Three strictly correlated electrons in a nanocrystal of 14 cubes

In continuous space, the density ρ is constant on unit cubes, listed with their lowest corners: A (0,1,0) 0.2, B (1,2,0) 0.15, C (2,2,0) 0.3, D (1,0,1) 0.1, E (0,1,1) 0.2, F (1,1,1) 0.1, G (2,1,1) 0.35, H (1,2,1) 0.15, J (2,2,1) 0.3, K (0,1,2) 0.2, L (1,1,2) 0.15, M (2,1,2) 0.35, P (1,2,2) 0.15, Q (2,2,2) 0.3. Pairs at distance d repel with w = 1/√(d² + 1). V is the least mean repulsion of any plan, a joint distribution of the 3 positions with density ρ.

Bounds on V are rounded outwards (lower ones down, upper ones up), and the constant κ is rounded up. Gaps come from the printed numbers.

With ∫rρ = (5.5, 5.75, 5) and ∫r²ρ = 34.700, the mean d² of a pair is at most (34.700 − 88.313/3) ≈ 5.262, which would need a fixed centre of mass. As w is falling and convex in d², V ≥ 1.198.

A plan on cell centres becomes a continuous one, with the same distances, when all particles slide together across their cells. This one gives V ≤ 1.366:
probability | cells | d² | repulsion, rounded
0.1 | AJL | 6, 5, 3 | 0.3780 + 0.4082 + 0.5000 = 1.2862
0.1 | AJM | 6, 8, 2 | 0.3780 + 0.3333 + 0.5774 = 1.2887
0.05 | BGL | 3, 5, 2 | 0.5000 + 0.4082 + 0.5774 = 1.4856
0.1 | BGP | 3, 4, 3 | 0.5000 + 0.4472 + 0.5000 = 1.4472
0.1 | CFQ | 3, 4, 3 | 0.5000 + 0.4472 + 0.5000 = 1.4472
0.05 | CHM | 2, 5, 3 | 0.5774 + 0.4082 + 0.5000 = 1.4856
0.15 | CKM | 9, 5, 4 | 0.3162 + 0.4082 + 0.4472 = 1.1716
0.05 | DHQ | 4, 6, 2 | 0.4472 + 0.3780 + 0.5774 = 1.4026
0.05 | DJP | 5, 5, 2 | 0.4082 + 0.4082 + 0.5774 = 1.3938
0.15 | EGQ | 4, 6, 2 | 0.4472 + 0.3780 + 0.5774 = 1.4026
0.05 | EJM | 5, 5, 2 | 0.4082 + 0.4082 + 0.5774 = 1.3938
0.05 | GHK | 2, 5, 3 | 0.5774 + 0.4082 + 0.5000 = 1.4856

For a lower bound, take any plan and round each coordinate up or down at random, independently and without bias, to a mesh of spacing h. That adds a variance of h²/6 on average, so if w″ ≤ κ the repulsion rises by at most κh²/6 for each pair and axis, or 3κh²/2 in all. Here w″ peaks at d² = 1.5, and κ = 0.203 suffices. Whatever the plan, each cell's weight goes equally to its corners, giving node occupations m. So for any potential u on the nodes, the rounded plan costs at least the mesh bound, Σmu + min(repulsion − Σu), minimized over all their configurations. For h = 1, with an optimal u rounded:
y = 1, z = 0, x = 0, 1: m = 0.025, 0.025; u = 0, 0.107
y = 2, z = 0, x = 0, 1, 2, 3: m = 0.025, 0.04375, 0.05625, 0.0375; u = 0.022, 0.145, 0.199, 0.131
y = 3, z = 0, x = 1, 2, 3: m = 0.01875, 0.05625, 0.0375; u = 0.096, 0.138, 0.085
y = 0, z = 1, x = 1, 2: m = 0.0125, 0.0125; u = 0.084, 0.138
y = 1, z = 1, x = 0, 1, 2, 3: m = 0.05, 0.075, 0.06875, 0.04375; u = 0.084, 0.269, 0.346, 0.246
y = 2, z = 1, x = 0, 1, 2, 3: m = 0.05, 0.1, 0.16875, 0.11875; u = 0.128, 0.339, 0.474, 0.329
y = 3, z = 1, x = 1, 2, 3: m = 0.0375, 0.1125, 0.075; u = 0.234, 0.322, 0.225
y = 0, z = 2, x = 1, 2: m = 0.0125, 0.0125; u = 0.101, 0.144
y = 1, z = 2, x = 0, 1, 2, 3: m = 0.05, 0.09375, 0.13125, 0.0875; u = 0.101, 0.305, 0.419, 0.287
y = 2, z = 2, x = 0, 1, 2, 3: m = 0.05, 0.11875, 0.23125, 0.1625; u = 0.144, 0.409, 0.568, 0.388
y = 3, z = 2, x = 1, 2, 3: m = 0.0375, 0.1125, 0.075; u = 0.27, 0.371, 0.26
y = 1, z = 3, x = 0, 1, 2, 3: m = 0.025, 0.04375, 0.0625, 0.04375; u = 0.043, 0.193, 0.267, 0.182
y = 2, z = 3, x = 0, 1, 2, 3: m = 0.025, 0.0625, 0.11875, 0.08125; u = 0.079, 0.257, 0.328, 0.232
y = 3, z = 3, x = 1, 2, 3: m = 0.01875, 0.05625, 0.0375; u = 0.165, 0.232, 0.147
Rounded down, Σmu is 0.8913 and the minimum is 0.2671, with particles at (2, 2, 1), (3, 3, 2) and (1, 1, 3).

Finer meshes, with upper bounds from sliding plans across cells of side h (the best of which stands for V in gap/V), give
h | nodes | mesh bound | 3κh²/2, rounded up | V ≥ | V ≤ | gap/V | time
1 | 46 | 1.158 | 0.305 | 0.853 | 1.366 | 40% | 0.04 s
1/2 | 219 | 1.232 | 0.077 | 1.155 | 1.284 | 10% | 0.8 s
None of these lower bounds beats the first one, from the moments.

Averages over the finest plan (uncertified):
one electron in | the others' centre | nearest neighbour
A, around (0.5, 1.5, 0.5) | (2.3, 2.0, 2.1) | 2.3
B, around (1.5, 2.5, 0.5) | (2.0, 1.8, 2.2) | 2.1
C, around (2.5, 2.5, 0.5) | (1.7, 1.7, 2.1) | 2.0
D, around (1.5, 0.5, 1.5) | (2.2, 2.4, 1.8) | 2.0
E, around (0.5, 1.5, 1.5) | (2.4, 2.1, 1.7) | 2.1
F, around (1.5, 1.5, 1.5) | (2.2, 2.3, 1.8) | 1.8
G, around (2.5, 1.5, 1.5) | (1.4, 2.2, 1.8) | 1.8
H, around (1.5, 2.5, 1.5) | (2.2, 1.4, 1.8) | 1.8
J, around (2.5, 2.5, 1.5) | (1.4, 1.5, 1.8) | 1.7
K, around (0.5, 1.5, 2.5) | (2.4, 2.1, 1.5) | 2.2
L, around (1.5, 1.5, 2.5) | (2.0, 2.2, 1.1) | 1.8
M, around (2.5, 1.5, 2.5) | (1.5, 2.1, 1.2) | 1.8
P, around (1.5, 2.5, 2.5) | (2.1, 1.7, 1.2) | 1.9
Q, around (2.5, 2.5, 2.5) | (1.5, 1.7, 1.3) | 1.8